A Landau-level droplet of six spin-polarized fermions at L = 30 with inverse-square repulsion: bounds from smaller clusters

Six spin-polarized fermions in the plane are restricted to one Landau level, with orbitals of angular momentum 0, 1, 2, … and total angular momentum L = 30, which leaves 110 states. A pair of relative angular momentum m (odd) has the energy V_m = 1/m, which is 1/r² in the lowest level, scaled. Bound the least interaction energy E.

Bounds are rounded outwards (lower ones down, upper ones up), the certificate's constant down, and the first term of each S(x) up. Gaps come from the printed numbers.

The energy is Σ V_m n_m, where n_m ≥ 0 is the mean number of pairs with that m, so conditions on the n_m bound it from below. The m of the 15 pairs sum to 6/2 times the part of L that isn't in the centre of mass, so Σ m n_m ≤ 6·30/2 = 90, a mean m ≤ 6. The optimum, on the convex hull of V_m, is n₅ = 7.5 and n₇ = 7.5, with V₅ = 0.2 and V₇ = 1/7, so E ≥ 7.5·0.2 + 7.5·(1/7) → 2.57.

The guiding-centre structure factor at wave number √x is a mean square. Averaged over directions, that says S(x) = 3 exp(x/2) + Σ n_m L_m(x) ≥ 0, with Laguerre's L_m. With the first term rounded up, that optimum has S(0.6) ≈ 4.05 + 7.5·(−0.534) + 7.5·(−0.504) ≈ −3.7. Imposing it at 19 points up to x = 5 gives 3.49, at n₃ ≈ 7.90, n₅ ≈ 1.96 and n₁₁ ≈ 5.13 (rounded afterwards). The rounded certificate is V_m ≥ 0.5172 − 0.0357 m + 0.26 L_m(0.6) for m = 1, 3, …, 29, so E ≥ 15·0.5172 − 0.0357·90 − 0.26·4.05 ≥ 3.49.

Clusters give another bound. Let e_k(M) be the least energy of k particles with angular momentum M. Any k of the six have the same energy per pair as the whole, and a mean internal M ≤ 30(k − 1)/5, so the lower convex hull of e_k over all M ≤ 30 bounds that energy. Only M near the mean are listed, but the hull also takes in the others, bounded by diagonalization or by the hull for k − 1.
k = 3, mean M ≤ 12: for M = 7 to 17, e₃ ≥ 1.3, 1.3, 0.7543, 0.7543, 0.7236, 0.55, 0.55, 0.5452, 0.4305, 0.4305, 0.4269. The hull rests on M = 12, so E ≥ (15/3)·0.55 ≥ 2.75.
k = 4, mean M ≤ 18: for M = 13 to 23, e₄ ≥ 2.4107, 1.817, 1.817, 1.7725, 1.7541, 1.2795, 1.2795, 1.2419, 1.1829, 1.026, 1.026. The hull rests on M = 18, so E ≥ (15/6)·1.2795 ≥ 3.19.
k = 5, mean M ≤ 24: for M = 19 to 29, e₅ ≥ 3.7861, 3.3085, 3.3085, 2.9873, 2.9873, 2.9278, 2.4497, 2.4497, 2.3918, 2.3442, 2.2767. The hull rests on M = 20 and 25, so E ≥ (15/10)·[(1/5)·3.3085 + (4/5)·2.4497] ≥ 3.93.

From above, the best single configuration, in the orbitals 0, 4, 5, 6, 7, 8, has n₁, n₃, …, n₁₅ ≈ 2.53, 4.14, 2.29, 1.32, 1.60, 1.71, 1.02, 0.39 and, from all its unrounded n_m, E ≤ 5.00. Diagonalization gives 1.56, 5.09, 2.64, 1.29, 1.35, 1.41, 1.00, 0.49 and E ≤ 4.37.
bound | largest matrix | E ≥ | gap/4.37 | time
pairs | 1 | 2.57 | 41% | –
pairs and S(x) | 1 | 3.49 | 20% | 3 ms
k = 3 | 24 | 2.75 | 37% | 10 ms
k = 4 | 94 | 3.19 | 27% | 20 ms
k = 5 | 192 | 3.93 | 10% | 30 ms

For L = 27 to 32, the best of these methods, rerun at each L, put E in [4.55, 5.13], [4.34, 5.13], [4.13, 4.83], [3.93, 4.37], [3.72, 4.37], [3.57, 4.37].